Testing eleven moments of four fermion modes

The c are fermion operators, and n = c†c. Does any state have these means?
  (a) ⟨n₁⟩ = 0.32, ⟨n₂⟩ = 0.66, ⟨n₄⟩ = 0.56, ⟨n₁n₂⟩ = 0.04, ⟨n₂n₃⟩ = 0.46, ⟨n₃n₄⟩ = 0.16, ⟨c†₂c₄⟩ = −0.2, ⟨n₂c†₁c₃⟩ = −0.32, ⟨n₃c†₂c₄⟩ = −0.06, ⟨c†₁c†₃c₄c₂⟩ = −0.22, ⟨c†₁c†₄c₃c₂⟩ = 0.08
  (b) ⟨n₁⟩ = 0.76, ⟨n₂⟩ = 0.46, ⟨n₄⟩ = 0.24, ⟨n₁n₂⟩ = 0.36, ⟨n₂n₃⟩ = 0.04, ⟨n₃n₄⟩ = 0.04, ⟨c†₂c₄⟩ = −0.04, ⟨n₂c†₁c₃⟩ = 0.12, ⟨n₃c†₂c₄⟩ = 0.14, ⟨c†₁c†₃c₄c₂⟩ = −0.24, ⟨c†₁c†₄c₃c₂⟩ = −0.04
  (c) ⟨n₁⟩ = 0.9, ⟨n₂⟩ = 0.5, ⟨n₄⟩ = 0.5, ⟨n₁n₂⟩ = 0.45, ⟨n₂n₃⟩ = 0.05, ⟨n₃n₄⟩ = 0.05, ⟨c†₂c₄⟩ = 0.4, ⟨n₂c†₁c₃⟩ = −0.15, ⟨n₃c†₂c₄⟩ = −0.05, ⟨c†₁c†₃c₄c₂⟩ = 0.2, ⟨c†₁c†₄c₃c₂⟩ = 0.15
  (d) ⟨n₁⟩ = 0.2, ⟨n₂⟩ = 0.6, ⟨n₄⟩ = 0.6, ⟨n₁n₂⟩ = 0.1, ⟨n₂n₃⟩ = 0.4, ⟨n₃n₄⟩ = 0.4, ⟨c†₂c₄⟩ = 0.2, ⟨n₂c†₁c₃⟩ = −0.1, ⟨n₃c†₂c₄⟩ = 0, ⟨c†₁c†₃c₄c₂⟩ = 0, ⟨c†₁c†₄c₃c₂⟩ = 0.3

(a) For A = x₁·c†₁c₂ + x₂·c†₂c₁ + x₃·c†₃c₂ + x₄·c†₃c₄ with real x, every state has ⟨A†A⟩ = xᵀMx ≥ 0 (the G condition). Here Mᵢⱼ is the real part of ⟨Oᵢ†Oⱼ⟩, for the operators O in A. The given means are real, so the adjoint of each operator has the same mean:
  M₁₁ = ⟨n₂⟩ − ⟨n₁n₂⟩; M₁₂ = 0; M₁₃ = −⟨n₂c†₁c₃⟩; M₁₄ = ⟨c†₁c†₄c₃c₂⟩
  M₂₂ = ⟨n₁⟩ − ⟨n₁n₂⟩; M₂₃ = 0; M₂₄ = ⟨c†₁c†₃c₄c₂⟩
  M₃₃ = ⟨n₂⟩ − ⟨n₂n₃⟩; M₃₄ = ⟨c†₂c₄⟩ − ⟨n₃c†₂c₄⟩
  M₄₄ = ⟨n₄⟩ − ⟨n₃n₄⟩
With the given numbers, M = [[0.62, 0, 0.32, 0.08], [0, 0.28, 0, −0.22], [0.32, 0, 0.2, −0.14], [0.08, −0.22, −0.14, 0.4]]. No principal 2 × 2 minor is negative. Completing squares,
  50xᵀMx = (1/14)(14x₂ − 11x₄)² + (1/10)(16x₁ + 10x₃ − 7x₄)² + (1/135)(27x₁ + 76x₄)² − (6866/189)x₄².

The squared forms are independent, so a negative coefficient makes xᵀMx negative for some x, and no state has these means. For example, A = c†₁c₂ − c†₂c₁ − 2c†₃c₂ − c†₃c₄ demands ⟨n₁⟩ + 5⟨n₂⟩ + ⟨n₄⟩ + 4⟨c†₂c₄⟩ − 2⟨n₁n₂⟩ − 4⟨n₂n₃⟩ − ⟨n₃n₄⟩ + 4⟨n₂c†₁c₃⟩ − 4⟨n₃c†₂c₄⟩ + 2⟨c†₁c†₃c₄c₂⟩ − 2⟨c†₁c†₄c₃c₂⟩ ≥ 0, but 0.32 + 5·0.66 + 0.56 + 4·(−0.2) − 2·0.04 − 4·0.46 − 0.16 + 4·(−0.32) − 4·(−0.06) + 2·(−0.22) − 2·0.08 = −0.34.

(b) With the given numbers, M = [[0.1, 0, −0.12, −0.04], [0, 0.4, 0, −0.24], [−0.12, 0, 0.42, −0.18], [−0.04, −0.24, −0.18, 0.2]]. Completing squares,
  50xᵀMx = (4/5)(5x₂ − 3x₄)² + (1/5)(5x₁ − 6x₃ − 2x₄)² + (1/50)(−57x₃ + 10x₄)² − (2559/50)x₃².

No state has these means: A = c†₁c₂ + c†₂c₁ + c†₃c₂ + c†₃c₄ demands ⟨n₁⟩ + 2⟨n₂⟩ + ⟨n₄⟩ + 2⟨c†₂c₄⟩ − 2⟨n₁n₂⟩ − ⟨n₂n₃⟩ − ⟨n₃n₄⟩ − 2⟨n₂c†₁c₃⟩ − 2⟨n₃c†₂c₄⟩ + 2⟨c†₁c†₃c₄c₂⟩ + 2⟨c†₁c†₄c₃c₂⟩ ≥ 0, but 0.76 + 2·0.46 + 0.24 + 2·(−0.04) − 2·0.36 − 0.04 − 0.04 − 2·0.12 − 2·0.14 + 2·(−0.24) + 2·(−0.04) = −0.04.

(c) With the given numbers, M = [[0.05, 0, 0.15, 0.15], [0, 0.45, 0, 0.2], [0.15, 0, 0.45, 0.45], [0.15, 0.2, 0.45, 0.45]]. Completing squares,
  20xᵀMx = (1/9)(9x₂ + 4x₄)² + (x₁ + 3x₃ + 3x₄)² − (16/9)x₄².

No state has these means: A = c†₁c₂ + c†₂c₁ + 2c†₃c₂ − 2c†₃c₄ demands ⟨n₁⟩ + 5⟨n₂⟩ + 4⟨n₄⟩ − 8⟨c†₂c₄⟩ − 2⟨n₁n₂⟩ − 4⟨n₂n₃⟩ − 4⟨n₃n₄⟩ − 4⟨n₂c†₁c₃⟩ + 8⟨n₃c†₂c₄⟩ − 4⟨c†₁c†₃c₄c₂⟩ − 4⟨c†₁c†₄c₃c₂⟩ ≥ 0, but 0.9 + 5·0.5 + 4·0.5 − 8·0.4 − 2·0.45 − 4·0.05 − 4·0.05 − 4·(−0.15) + 8·(−0.05) − 4·0.2 − 4·0.15 = −0.3.

(d) With the given numbers, M = [[0.5, 0, 0.1, 0.3], [0, 0.1, 0, 0], [0.1, 0, 0.2, 0.2], [0.3, 0, 0.2, 0.2]]. Completing squares,
  10xᵀMx = x₂² + (1/2)(x₁ + 2x₃ + 2x₄)² + (1/18)(9x₁ + 4x₄)² − (8/9)x₄².

No state has these means: A = c†₁c₂ + c†₃c₂ − 2c†₃c₄ demands 2⟨n₂⟩ + 4⟨n₄⟩ − 4⟨c†₂c₄⟩ − ⟨n₁n₂⟩ − ⟨n₂n₃⟩ − 4⟨n₃n₄⟩ − 2⟨n₂c†₁c₃⟩ + 4⟨n₃c†₂c₄⟩ − 4⟨c†₁c†₄c₃c₂⟩ ≥ 0, but 2·0.6 + 4·0.6 − 4·0.2 − 0.1 − 0.4 − 4·0.4 − 2·(−0.1) − 4·0.3 = −0.3.